Gap of an XYZ ferromagnet at its factorizing field on the cubic lattice with a site on every edge

Spins ½ sit on the cubic lattice with a site on every edge (each corner site has 6 neighbours; each edge site has 2 neighbours). H sums a term h over the bonds: P + (2/3)Q, where P projects on 2|↑↑⟩ − 3|↓↓⟩ and Q on the singlet. Bound the least nonzero level Δ in the limit of large tori.

All bounds are rounded outwards (lower ones down, upper ones up). The percentage width comes from the printed bounds.

In Pauli matrices, h = 5/12 − (31/78)XX′ + (5/78)YY′ + (1/12)ZZ′ − (5/52)(Z + Z′). The two uniform products of |↑⟩ ± (√6/3)|↓⟩ have zero energy, and overlap by 1/5 per site.

Upper bounds. Call one ground state's spin 0 and the orthogonal spin 1. Then h gives 01 the energy 31/39 and 11 the energy 1/13, with amplitude 5/39 for 01 ↔ 10 and −√6/13 for 01 ↔ 11. Waves of a few flips become orthogonal to both ground states on large tori. One flip spread evenly over all sites costs 3 × 12/13 = 36/13. The normalized uniform waves of one flip on corner sites, one flip on edge sites and two on bonds have the matrix [[62/13,10√3/39,−6/13], [10√3/39,62/39,−2√3/13], [−6/13,−2√3/13,63/13]], whose lowest level gives Δ ≤ 1.517. The best one-flip Bloch wave found gives Δ ≤ 1.529. Bloch waves of all configurations within 1, 2 moves of one flip (10, 46 per cell, 0.02 s) give 1.517, 1.516, and 99.5% of the best one's weight is on single flips. Allowing up to 4 moves gains nothing in the first 4 digits.

Lower bounds come from H² ≥ γH. In H², products of disjoint bonds are ≥ 0, and adjacent ones obey {h,h′} ≥ −c(h + h′), with c set by the worse parity sector of three spins:
on ↓↑↑, ↑↓↑, ↑↑↓, ↓↓↓: h + h′ = [[25,−13,0,−18], [−13,26,−13,0], [0,−13,25,−18], [−18,0,−18,54]]/39, {h,h′} = [[312,−325,493,−720], [−325,338,−325,468], [493,−325,312,−720], [−720,468,−720,1458]]/1521, c = 181/975
Also (2/3)h ≤ h² ≤ h. So each bond is left with γ = 2/3 − 6 × 181/975 ≈ −0.45, which proves nothing.

Knabe's argument squares the star of bonds at each site, which counts each adjacent pair once and each h² twice. The star of 6 at corner sites has gap ≥ 0.761 and the star of 2 at edge sites has gap 25/39. Then each bond is left with γ = 0.761 + 25/39 − 1, and Δ ≥ 0.402.
The octagons of bonds have gap ≥ 1.057. Square each instead, with weight 1/4 so that no product is overcounted, correct the count of h², and pay c for the adjacent pairs left over. Then each bond is left with γ = 1 × 1.057 − 4 × 181/975, and Δ ≥ 0.314.

A semidefinite program instead splits H² − γH, sharing out its nearby products and each P and Q among clusters so that every cluster's operator is ≥ 0:
clusters added | shapes so far | unknown weights | Δ ≥ | seconds
three connected sites | 2 | 4 | fails (≈ −0.29) | 0.01
a site with its neighbours and all their mutual bonds | 3 | 7 | 0.586 | 0.07
loops of 8 sites | 4 | 15 | 1.30 | 0.5
all connected sets of 4 | 6 | 27 | 1.30 | 0.5
all connected sets of 5 | 12 | 72 | 1.487 | 0.7
Without the products of disjoint bonds, the last row would give 0.594.

So 1.487 ≤ Δ ≤ 1.516, a width of 1.9% of the upper bound.